BHe⁶⁺ at a bond length of 2, lowest π state: a lower bound from the local energy of a combination of Slater functions

An electron moves around these fixed nuclei, with positions (x, y, z) in bohr:
  1: charge 5 at (0, 0, −0.12)
  2: charge 2 at (0, 0, 1.88)
E is the lowest level that is odd in x. In atomic units, without the constant repulsion between the nuclei, H = −∇²/2 + V, where V is the sum over the nuclei of −(charge)/(distance from the nucleus). The lowest such state is χ = x times a positive function, as it has no nodes beyond those that its symmetry forces. Since ∇²χ = 0, ∇²(χf) = χΔf, where Δf = ∇²f + 2∇χ·∇f/χ.
A variational calculation with many Gaussians gives E ≈ −4.0888 (computed). The task is to prove a lower bound without a basis set.

Terms that are alike share a coefficient, and are written as sums:
  Σ is over all the nuclei
  Σ_A is over nucleus 1
  Σ_B is over nucleus 2
  Σ_K is over the pair (1, 2), 2.0 apart
Inside a sum, a is the electron's distance from the first nucleus and b from the second. So |∇a| = 1 and Δa = 4/a, and c = ∇a·∇b is the cosine of the angle between the directions to the two nuclei. Also r² = x² + y² + z².

For a positive function P, which may have cusps but no kink across a surface, the local energy of φ = χP is
  W = Hφ/φ = V − ΔP/(2P).
For any state ψ of this symmetry, integration by parts gives ⟨ψ|H − W|ψ⟩ = ∫|∇ψ − ψ∇φ/φ|²/2 ≥ 0, so E ≥ inf W (Barta's inequality). If P is a linear combination of fixed functions, W ≥ a given bound is one linear constraint on the coefficients for each point, so the best bound comes from linear programs, and needs no integrals. Only a few constraints are active. Adding a multiple of f to P changes W at the rate ((V − W)f − Δf/2)/P. The sum of these rates, weighted by the active constraints' Lagrange multipliers, is the rate at which the best bound starts to change, so it gives the coefficient's sign. The exception is an f that outgrows P far away, as a negative coefficient would then make P negative. Limits are for ε → 0⁺. Where W diverges, the constraint is that its leading coefficient is not negative, and the rates are those of that coefficient. The rates use the printed coefficients. Multipliers and optimized values are only computed. The multipliers add up to 1, apart from those where W diverges, and negligible ones are left out. “Proved” means that P > 0 and W ≥ the bound were verified for all configurations by interval arithmetic on boxes, with 1/r as a coordinate far away, and with each pole bounded through its coefficient. Proved bounds are rounded down, and the gaps and their percentages come from the bounds and E as printed.

Far away, W tends to −k²/2 if P falls off as exp(−kr), so the bound can only approach E if k ≤ √(−2E) ≈ 2.86. Start with equal orbitals on all the nuclei, P = Σ(exp(−2.4a)). At a nucleus, W has a pole with coefficient 4.8/P minus the charge. For one nucleus of each kind:
  nucleus 1: P ≈ 1.008, coefficient −0.238
  nucleus 2: P ≈ 1.008, coefficient 2.762
A negative pole leaves W unbounded below, so this gives no bound.

Each new term comes from a scan of simple ones, with exponents and constants sized from the variational calculation. Every candidate in turn is added, with all the coefficients roughly optimized, and is set aside if that fails or makes them very large. One of the rest is picked by how close its bound comes to the computed E, with a penalty for a long formula. The other candidates shown are sampled afterwards, favouring those that gain, but leaving out any that beat it or nearly tie. Pairs of the candidates shown are tried too, though some may be skipped. A pair is kept only if it looks clearly better than those tried that include the term picked and have no tiny coefficient. The search also tries dropping a term that it added earlier. These tries are reported only when they are adopted.

Round 1. About 60 candidates are tried for a term βf, including these:
  f = Σ_A(exp(−2.4a)/(1 + a)), Δf = Σ_A((−9.6/(a(1 + a)) + 5.76/(1 + a) − 4/(a(1 + a)²) + 4.8/(1 + a)² + 2/(1 + a)³) exp(−2.4a)).
  f = Σ_A(exp(−6a)), Δf = Σ_A((36 − 24/a) exp(−6a)).
  f = Σ_K((a − b)² exp(−1.2a − 1.2b)), Δf = Σ_K((8(a − b)/a − 4.8(a − b)²/a − 8(a − b)/b − 4.8(a − b)²/b + 4(1 − c) + 2.88(1 + c)(a − b)²) exp(−1.2a − 1.2b)).
  f = Σ_A(exp(−2.4a)/(3 + a)), Δf = Σ_A((−9.6/(a(3 + a)) + 5.76/(3 + a) − 4/(a(3 + a)²) + 4.8/(3 + a)² + 2/(3 + a)³) exp(−2.4a)).
With all the coefficients optimized again:
  f | best β | bound
  Σ_A(exp(−2.4a)/(1 + a)) | 1.6 | −5.3
  Σ_A(exp(−6a)) | 0.034 | −5.4
  Σ_K((a − b)² exp(−1.2a − 1.2b)) | −1.1 | −7.0
  Σ_A(exp(−2.4a)/(3 + a)) | 7.7 | −5.2
Keep Σ_A(exp(−2.4a)/(3 + a)), so that P = Σ(exp(−2.4a)) + β Σ_A(exp(−2.4a)/(3 + a)).
With β = 8, E ≥ −5.17 is proved, which leaves a gap of 1.1 to the computed E.
At the optimum, the active constraint is:
  (1) (0, 0, 0.8), 0.92 from nucleus 1: multiplier 1

Round 2. About 60 candidates are tried for a term γf, including these:
  f = z² exp(−2.4√(0.5 + r²))/(0.5 + r²), Δf = (2/(0.5 + r²) − 21.6z²/((0.5 + r²)√(0.5 + r²)) − 18z²/(0.5 + r²)² + 5.76r²z²/(0.5 + r²)² + 12r²z²/((0.5 + r²)²√(0.5 + r²)) + 8r²z²/(0.5 + r²)³) exp(−2.4√(0.5 + r²)).
  f = Σ_K((a + b)² exp(−1.2a − 1.2b)), Δf = Σ_K((8(a + b)/a − 4.8(a + b)²/a + 8(a + b)/b − 4.8(a + b)²/b + 4(1 + c) − 9.6(1 + c)(a + b) + 2.88(1 + c)(a + b)²) exp(−1.2a − 1.2b)). It outgrows P far away, so γ ≥ 0.
  f = Σ_K(exp(−2.4a − 1.2b)), Δf = Σ_K((−9.6/a − 4.8/b + 1.44(5 + 4c)) exp(−2.4a − 1.2b)).
  f = Σ_K((b − a) exp(−2.4b)), Δf = Σ_K((−4/a + 4/b − 14.4 + 9.6a/b − 5.76a + 5.76b + 4.8c) exp(−2.4b)).
  f = Σ_B(a² exp(−6a)), Δf = Σ_B((10 − 48a + 36a²) exp(−6a)).
One more from the sample is left out, because its weighted sum of rates is unreliable.
With all the coefficients optimized again:
  f | rate at (1) | best γ | bound
  z² exp(−2.4√(0.5 + r²))/(0.5 + r²) | 0.80 | 2.5 | −4.44
  Σ_K((a + b)² exp(−1.2a − 1.2b)) | −1.2 | no gain (meaning under about 1% of what is left to gain)
  Σ_K(exp(−2.4a − 1.2b)) | 0.34 | 5.6 | −4.33
  Σ_K((b − a) exp(−2.4b)) | 0.92 | 0.36 | −4.85
  Σ_B(a² exp(−6a)) | −0.0096 | −11 | −5.03
Keep Σ_K(exp(−2.4a − 1.2b)), so that P = Σ(exp(−2.4a)) + β Σ_A(exp(−2.4a)/(3 + a)) + γ Σ_K(exp(−2.4a − 1.2b)).
With γ = 6 and β = 4, E ≥ −4.34 is proved, which leaves a gap of 0.25.

Round 3. So far k = 2.4. Try other values in P = Σ(exp(−ka)) + β Σ_A(exp(−ka)/(3 + a)) + γ Σ_K(exp(−ka − 0.5kb)), optimizing the coefficients for each:
  k = 2: no bound
  k = 2.2: set aside (meaning that the optimization failed, or made a coefficient far larger)
  k = 2.4: −4.331
  k = 2.6: −4.554
  k = 2.8: −4.814
So k stays at 2.4.

Round 4. About 60 candidates are tried for a term δf, including these:
  f = Σ_K(exp(−1.92a − 0.48b)), Δf = Σ_K((−7.68/a − 1.92/b + 0.2304(17 + 8c)) exp(−1.92a − 0.48b)).
  f = Σ_B(a² exp(−4a)), Δf = Σ_B((10 − 32a + 16a²) exp(−4a)).
  f = Σ_B(a exp(−2.4a)), Δf = Σ_B((4/a − 14.4 + 5.76a) exp(−2.4a)). It outgrows P far away, so δ ≥ 0.
  f = Σ_B(a³ exp(−2.4a)), Δf = Σ_B((18a − 24a² + 5.76a³) exp(−2.4a)). It outgrows P far away, so δ ≥ 0.
  f = Σ_K(exp(−2.4b)/(3 + a)), Δf = Σ_K((−9.6/(b(3 + a)) + 5.76/(3 + a) − 4/(a(3 + a)²) + 4.8c/(3 + a)² + 2/(3 + a)³) exp(−2.4b)).
  f = Σ_K((b − a) exp(−2.4b)).
  f = Σ_A(a² exp(−6a)), Δf = Σ_A((10 − 48a + 36a²) exp(−6a)).
With all the coefficients optimized again:
  f | best δ | bound
  Σ_K(exp(−1.92a − 0.48b)) | 12 | −4.169
  Σ_B(a² exp(−4a)) | −2.3 | −4.281
  Σ_B(a exp(−2.4a)) | 0.16 | −4.326
  Σ_B(a³ exp(−2.4a)) | 0.11 | −4.303
  Σ_K(exp(−2.4b)/(3 + a)) | −2.6 | −4.310
  Σ_K((b − a) exp(−2.4b)) | 0.37 | −4.269
  Σ_A(a² exp(−6a)) | −3.4 | −4.311
Keep Σ_K(exp(−1.92a − 0.48b)), so that P = Σ(exp(−2.4a)) + β Σ_A(exp(−2.4a)/(3 + a)) + γ Σ_K(exp(−2.4a − 1.2b)) + δ Σ_K(exp(−1.92a − 0.48b)).
With δ = 10, γ = 16 and β = 64, E ≥ −4.171 is proved, which leaves a gap of 0.082.
At the optimum, the active constraints are:
  (1) (0.7, 0, −0.1), 0.70 from nucleus 1: multiplier 0.85
  (2) (0.9, 0, 1.2), 1.1 from nucleus 2: multiplier 0.15

Round 5. About 60 candidates are tried for a term ηf, including these:
  f = exp(−4√(0.5 + r²)), Δf = (16r²/(0.5 + r²) + 4r²/((0.5 + r²)√(0.5 + r²)) − 20/√(0.5 + r²)) exp(−4√(0.5 + r²)).
  f = exp(−2.4√(2 + r²)), Δf = (5.76r²/(2 + r²) + 2.4r²/((2 + r²)√(2 + r²)) − 12/√(2 + r²)) exp(−2.4√(2 + r²)).
  f = Σ_K((a + b)² exp(−1.2a − 1.2b)). It outgrows P far away, so η ≥ 0.
  f = Σ_A(a exp(−2.4a)), Δf = Σ_A((4/a − 14.4 + 5.76a) exp(−2.4a)). It outgrows P far away, so η ≥ 0.
With all the coefficients optimized again:
  f | rates at (1), (2) | weighted sum | best η | bound
  exp(−4√(0.5 + r²)) | 0.0043, −0.0039 | 0.0031 | 3.7 | −4.162
  exp(−2.4√(2 + r²)) | −0.0042, 0.0032 | −0.0031 | −10 | −4.147
  Σ_K((a + b)² exp(−1.2a − 1.2b)) | −0.12, 0.27 | −0.062 | no gain
  Σ_A(a exp(−2.4a)) | −0.017, 0.0047 | −0.014 | no gain
Keep exp(−2.4√(2 + r²)), so that P = Σ(exp(−2.4a)) + β Σ_A(exp(−2.4a)/(3 + a)) + γ Σ_K(exp(−2.4a − 1.2b)) + δ Σ_K(exp(−1.92a − 0.48b)) + η exp(−2.4√(2 + r²)).
With η = −10, δ = 17, γ = 5 and β = 63, E ≥ −4.148 is proved, which leaves a gap of 0.059.
At the optimum, the active constraints are:
  (1) (0.7, 0, −0.1), 0.70 from nucleus 1: multiplier 0.93
  (2) (0.6, 0, 1.1), 0.98 from nucleus 2: multiplier 0.07

Round 6. About 55 candidates are tried for a term ζf, including these:
  f = z exp(−4√(0.5 + r²)), Δf = (16r²z/(0.5 + r²) + 4r²z/((0.5 + r²)√(0.5 + r²)) − 28z/√(0.5 + r²)) exp(−4√(0.5 + r²)).
  f = Σ_B(exp(−2.4a)), Δf = Σ_B((5.76 − 9.6/a) exp(−2.4a)).
  f = Σ_K(b exp(−2.4a)), Δf = Σ_K((4/b − 9.6b/a + 5.76b − 4.8c) exp(−2.4a)). It outgrows P far away, so ζ ≥ 0.
  f = Σ_A(a exp(−2.4a)). It outgrows P far away, so ζ ≥ 0.
The rates are left out, because not all their weighted sums are reliable.
With all the coefficients optimized again:
  f | best ζ | bound
  z exp(−4√(0.5 + r²)) | −4.3 | −4.146
  Σ_B(exp(−2.4a)) | −0.84 | −4.134
  Σ_K(b exp(−2.4a)) | 0.86 | −4.126
  Σ_A(a exp(−2.4a)) | 1.3 | −4.129
Keep Σ_K(b exp(−2.4a)), so that P = Σ(exp(−2.4a)) + β Σ_A(exp(−2.4a)/(3 + a)) + γ Σ_K(exp(−2.4a − 1.2b)) + δ Σ_K(exp(−1.92a − 0.48b)) + η exp(−2.4√(2 + r²)) + ζ Σ_K(b exp(−2.4a)).
With ζ = 0.9, η = −33, δ = 30, γ = −4 and β = 57, E ≥ −4.128 is proved, which leaves a gap of 0.039.
At the optimum, the active constraints are:
  (1) (0.9, 0, −0.1), 0.90 from nucleus 1: multiplier 0.91
  (2) (0, 0, 1.1), 0.78 from nucleus 2: multiplier 0.05
  (3) (0, 0, −0.3), 0.18 from nucleus 1: multiplier 0.04

Round 7. About 55 candidates are tried for a term κf, including these:
  f = exp(−4√(2 + r²)), Δf = (16r²/(2 + r²) + 4r²/((2 + r²)√(2 + r²)) − 20/√(2 + r²)) exp(−4√(2 + r²)).
  f = z² exp(−4√(2 + r²)), Δf = (2 + 16r²z²/(2 + r²) + 4r²z²/((2 + r²)√(2 + r²)) − 36z²/√(2 + r²)) exp(−4√(2 + r²)).
  f = Σ_K(b² exp(−2.4a)), Δf = Σ_K((10 − 9.6b²/a + 5.76b² − 9.6bc) exp(−2.4a)). It outgrows P far away, so κ ≥ 0.
  f = Σ_A(a² exp(−4a)), Δf = Σ_A((10 − 32a + 16a²) exp(−4a)).
  f = Σ_K(exp(−3a − 3b)), Δf = Σ_K((−12/a − 12/b + 18 + 18c) exp(−3a − 3b)).
With all the coefficients optimized again:
  f | rates at (1), (2), (3) | weighted sum | best κ | bound
  exp(−4√(2 + r²)) | 0.00034, −0.00013, −0.0028 | 0.00019 | 69 | −4.116
  z² exp(−4√(2 + r²)) | −0.00035, 0.0013, −0.00033 | −0.00027 | −62 | −4.116
  Σ_K(b² exp(−2.4a)) | −0.014, −0.21, 0.055 | −0.021 | no gain
  Σ_A(a² exp(−4a)) | 0.0085, −0.0037, −0.078 | 0.0044 | 2.4 | −4.120
  Σ_K(exp(−3a − 3b)) | −0.00016, 0.010, −0.00028 | 0.00034 | 84 | −4.115
Keep Σ_K(exp(−3a − 3b)), so that P = Σ(exp(−2.4a)) + β Σ_A(exp(−2.4a)/(3 + a)) + γ Σ_K(exp(−2.4a − 1.2b)) + δ Σ_K(exp(−1.92a − 0.48b)) + η exp(−2.4√(2 + r²)) + ζ Σ_K(b exp(−2.4a)) + κ Σ_K(exp(−3a − 3b)).
With κ = 80, ζ = 1, η = −64, δ = 60, γ = −31.6 and β = 106.3, E ≥ −4.116 is proved, which leaves a gap of 0.027.

In all, P = Σ(exp(−2.4a)) + 106.3 Σ_A(exp(−2.4a)/(3 + a)) − 31.6 Σ_K(exp(−2.4a − 1.2b)) + 60 Σ_K(exp(−1.92a − 0.48b)) − 64 exp(−2.4√(2 + r²)) + Σ_K(b exp(−2.4a)) + 80 Σ_K(exp(−3a − 3b))
gives E ≥ −4.116. The gap is 0.67% of the binding energy, −E.